Weighted cluster bounds for the Hubbard model on the two-leg ladder at n = 1

Spin-½ electrons move on an infinite one-dimensional lattice with sites A and B in each cell. Each cell's bonds, with the far end's cell offset in brackets, are of two types:
  α (legs): A–A(1), B–B(1)
  β (rungs): A–B
Each site has three bonds.

  H = −Σ_bonds t T_ij + Σ_sites (U/2) q_i²,

with T_ij = Σ_σ (c†_iσ c_jσ + h.c.) and q_i = n_i − 1. Here t = 1 and U = 10. There is n = 1 electron per site, and e is the ground-state energy per site. How well do clusters of 2 to 8 sites, and stars, bound e from below?

Bounds are rounded outwards (lower ones down, upper ones up), and levels are rounded down unless marked “about”; a tiny safety margin can shift even round values. Unless stated otherwise, gaps and percentages come from the printed numbers.

Single bonds. Sharing each site's terms equally among its bonds writes H as a sum of two-site operators h.
  α, 2 per cell: h = −T_12 + (5/3)(q_1² + q_2²). Its covalent and even ionic singlets form [[0, −2], [−2, 10/3]]. With N = 0 to 4 electrons the lowest levels are 10/3, 2/3, 5/3 − (1/3)√61 ≥ −0.9368, 2/3 and 10/3.
  β, 1 per cell: the same h as α.
The minima add, so e ≥ [2 × (−0.9368) − 0.9368]/2 = −1.4052.

Stars. Give each site its own terms and half of each of its bonds. Its neighbours then enter through a single orbital 2, with hopping ½√(Σt²).
  Σt² = 3 × 1², so h = −√0.75 T_12 + 5 q_1², with lowest levels 5, 2.5 − √7 ≥ −0.1458, 2.5 − 0.5√37 ≥ −0.5414, 2.5 − √7 ≥ −0.1458 and 5 for N = 0 to 4.
So e ≥ 2 × (−0.5414)/2 = −0.5414.

Upper bounds come from trial states. Uncorrelated sites, filled at random so as to minimize just the on-site terms, have energy 0. A Hartree–Fock state in a doubled cell (local spins up to 0.47, hardly any net spin) gives e ≤ −0.2904. Matrix-product states of bond dimension 16, 40 and 100 give e ≤ −0.3396, −0.3518 and −0.3524. A gap is the distance from a lower bound to −0.3524, relative to the energy 0.3524 gained over the uncorrelated sites.

Anderson's clusters. Averaging a ground state over the lattice's symmetries keeps its energy and gives equivalent terms equal means. All sites are equivalent. So if a cluster operator h has the same total coefficient, for each type of term, as one cell of H, then 2e = ⟨h⟩, which is at least the lowest level λ of h over all sectors of particle number and Sᶻ. Particle–hole symmetry makes a chemical potential unnecessary. A cluster's means refer to the lowest state of h, or to a mixture if there are several. The table gives the lower bound on e when each total is shared equally, and when the shares are optimized. Sites are named by position, so B1 is site B of cell 1.
row | sites | shape | bonds | largest sector | equal weights | optimized | gap | seconds
(a) | A0 B0 A1 | path | 1α 1β | 9 | −1.0213 | −0.8103 | 130% | <0.1
(b) | A0 B0 A1 B1 | 4-ring | 2α 2β | 36 | −0.7308 | −0.7308 | 107% | <0.1
(c) | A0 A1 B1 A2 | star | 2α 1β | 36 | −0.6942 | −0.5001 | 42% | <0.1
(d) | A0 B0 A1 B1 A2 | 4-ring, one dangling site | 3α 2β | 100 | −0.5723 | −0.4604 | 31% | 0.1
(e) | A0 B0 A1 B1 A2 B2 | two 4-rings | 4α 3β | 400 | −0.5071 | −0.4216 | 20% | 0.2
(f) | A0 B0 A1 B1 A2 B2 A3 | two 4-rings, one dangling site | 5α 3β | 1225 | −0.4828 | −0.3927 | 11% | 2
(g) | A0 B0 A1 B1 A2 B2 A3 B3 | three 4-rings | 6α 4β | 4900 | −0.4547 | −0.3748 | 6.4% | 4
Optimized, (e) with 6 sites beats every equal-weight row. At equal size, optimized (c) beats (b) despite having fewer bonds.

Number the sites as listed, from 1. Row (a) has bonds α 13, β 12. Its optimized weights round to
  h = −2 T_13 − T_12 + 7.64 q_1² − 0.04 q_2² + 2.4 q_3².
With 0, 1, 2, … electrons the lowest levels are about 10.00, 1.58, −1.621, −1.620, −1.621, 1.58, 10.00. The proved minimum gives e ≥ −1.6215/2 ≥ −0.8108. A separate certificate, not shown, has less rounded coefficients, and its own minimum over all particle numbers gives −0.8103.

Row (d) has bonds α 13 24 35, β 12 34. Its optimized weights round to
  h = −1.02 T_13 − 0.16 T_24 − 0.82 T_35 − 0.19 T_12 − 0.81 T_34 + 1.24 q_1² + 0.2 q_2² + 7.42 q_3² + 0.81 q_4² + 0.33 q_5².
The levels are about 10.00, 2.24, 0.48, −0.31, −0.69, −0.921, −0.69, −0.31, 0.48, 2.24, 10.00. The proved minimum gives e ≥ −0.9209/2 ≥ −0.4605. A separate certificate with less rounded coefficients gives −0.4604.

Row (e) has bonds α 13 24 35 46, β 12 34 56. Its optimized weights round to
  h = −2(T_13 + T_24 + T_35 + T_46)/4 − 0.17(T_12 + T_56)/2 − 0.83 T_34 + 1.47(q_1² + q_2² + q_5² + q_6²)/4 + 8.53(q_3² + q_4²)/2.
The levels are about 10.00, 4.80, 0.90, 0.34, −0.20, −0.57, −0.843, −0.57, −0.20, 0.34, 0.90, 4.80, 10.00. The proved minimum gives e ≥ −0.8432/2 = −0.4216.

Row (g) has bonds α 13 24 35 46 57 68, β 12 34 56 78. In its certificate, h is the sum over rows of the coefficient times the average of the operators.
operators | equal share | mean at equal shares (uncertified) | optimized coefficient, rounded
T_ij on α bonds, total −2:
  T_13, T_24, T_57, T_68 | 2/3 | 0.72 | −0.99
  T_35, T_46 | 1/3 | 0.54 | −1.01
T_ij on β bonds, total −1:
  T_12, T_78 | 1/2 | 0.39 | −0.05
  T_34, T_56 | 1/2 | 0.29 | −0.95
q_i², total 10:
  q_1², q_2², q_7², q_8² | 1/2 | 0.06 | 0.18
  q_3², q_4², q_5², q_6² | 1/2 | 0.09 | 9.82
The levels are about 10.00, 6.55, 3.51, 1.47, −0.47, −0.55, −0.65, −0.69, −0.749, −0.69, −0.65, −0.55, −0.47, 1.47, 3.51, 6.55, 10.00. The proved minimum gives e ≥ −0.7495/2 ≥ −0.3748. Equal weights let ⟨T_13⟩ exceed ⟨T_35⟩ by 0.18, and the optimum brings both to about 0.53.

Reweighting (g) gains 0.0799, or 78% of its gap at equal weights. By the unrounded bounds of separate runs, reweighting only q_i² gives 10% of that gain and only T_ij gives 7%.

The gap 0.0224 of (g) splits among the terms of H by the difference of their uncertified means:
term | coefficient per site | mean in the bound | in the best trial state | part of the gap
T_ij on α bonds | −1 | 0.5252 | 0.4385 | 0.087
T_ij on β bonds | −0.5 | 0.3880 | 0.4412 | −0.027
q_i² | 5 | 0.0689 | 0.0613 | −0.038

Result: −0.3748 ≤ e ≤ −0.3524, a gap of 6.4%. The lower bound comes from row (g), as worked above. The best mean-field energy found, −0.2904, is too high by 0.0620 to 0.0844.